Counting the vibrational levels of ¹⁹F⁻–¹³²Xe

Let ρ = r/(3.1 Å) > 0 be the scaled separation in ¹⁹F⁻–¹³²Xe, and u = 1/ρ. Without rotation, in cm⁻¹,

H = −B d²/dρ² + V, B = 0.1056, V = −2290u⁴ − 2690u⁶ + 1480u⁸ + 3740u¹⁰ − 2780u¹² + 560u¹⁴.

B belongs to the reduced mass 16.61 daltons. V was fitted to counterpoise-corrected CCSD(T) energies in a diffuse triple-zeta basis from 2.4 to 9.2 Å (rms error 0.07% of the depth), so its coefficients are not the true long-range constants. The rounded numbers define H, whose continuum starts at 0.

Bound the number N of negative eigenvalues, and the scattering length of this model. All claims are about this model, not about experiment.

Bounds on the scattering length, and figures marked "at least" or "at most", are rounded outwards (lower ones down, upper ones up).

The substitution ψ(ρ) = ρφ(u) turns ⟨H⟩/B into ∫(φ′² + qφ²)du, where bound states have φ(0) = 0, and

q = V/(Bu⁴) ≈ −21690 − 25470u² + 14020u⁴ + 35420u⁶ − 26330u⁸ + 5303u¹⁰.

The long tail is now a finite well, since q ≥ 0 beyond u ≈ 1.24639. Bargmann's bound is the integral of u|q| over that well, about 16844.19 + 15369 − 8757.34 − 25784.11 + 23819.03 − 6211.47 = 15279.3, so N ≤ 15279.

The curve Au⁶ − Cu⁴ is solvable at zero energy, by u·exp(−√(A/B)u²/2) times Laguerre polynomials, and gains a level each time C/√(AB) passes 3, 7, 11, …. It lies under V for A = 2700 and C = 4711, as 2421 − 5390u² + 1480u⁴ + 3740u⁶ − 2780u⁸ + 560u¹⁰ ≥ 0. Then C/√(AB) = 279.00, so N ≤ 69.

By Sturm's oscillation theorem, N is the number of nodes of the solution of φ″ = qφ that decays into the repulsive wall; it need not vanish at u = 0. Enclose q between staircases and integrate from a point beyond which q ≥ 0. The higher staircase, started with φ = 0, raises H and can only lose nodes. The lower one, started with φ′ = 0, can only gain them. On 6 steps of 0.21, with the phase 0.21√(−q) of each step in units of π:

u | q at most | phase | nodes so far | q at least | phase | nodes so far
1.26 to 1.05 | 1200 | – | 0 | −15600 | 8.35 | 8
1.05 to 0.84 | −15500 | 8.32 | 8 | −25900 | 10.76 | 19
0.84 to 0.63 | −25800 | 10.74 | 19 | −28100 | 11.21 | 30
0.63 to 0.42 | −25500 | 10.67 | 30 | −28000 | 11.19 | 41
0.42 to 0.21 | −22700 | 10.07 | 40 | −25600 | 10.70 | 52
0.21 to 0 | −21600 | 9.82 | 49 | −22800 | 10.09 | 62

These staircases give 49 ≤ N ≤ 62. Once the two counts agree, no level crosses zero between the staircases, and the scattering length −3.1φ′(0)/φ(0) Å lies between theirs. Starting from u = 1.4:

steps | N | scattering length (Å) | time
16 | 55 to 60 | no bound | 50 ms
64 | 56 to 58 | no bound | 200 ms
256 | 57 | [−804, 42] | 20 ms
1024 | 57 | [−322, −166] | 70 ms
4096 | 57 | [−258, −219] | 300 ms
16384 | 57 | [−243.1, −233.7] | 1.1 s
65536 | 57 | [−239.6, −237.2] | 4.5 s

So ¹⁹F⁻–¹³²Xe has exactly 57 vibrational levels in this model. Bargmann's integral is 268 times that, and the solvable curve has 12 too many. The semiclassical count, the integer part of ∫√(−q)du/π + 1/4 = 57.653, is right. Gribakin and Flambaum's estimate of the length is −456.507 tan 57.1529921π = −238.03 Å, which is not excluded. Some other isotopes, with 65536 steps:

pair | B | semiclassical | N | scattering length (Å)
¹⁹F⁻–¹²⁹Xe | 0.1059 | 57.57 | 57 | [−105.6, −103.6]
¹⁹F⁻–¹³¹Xe | 0.1057 | 57.63 | 57 | [−191.8, −189.6]

Gaps and ratios use the printed bounds unless stated. Intermediate decimals and uncertified values are each rounded from full precision.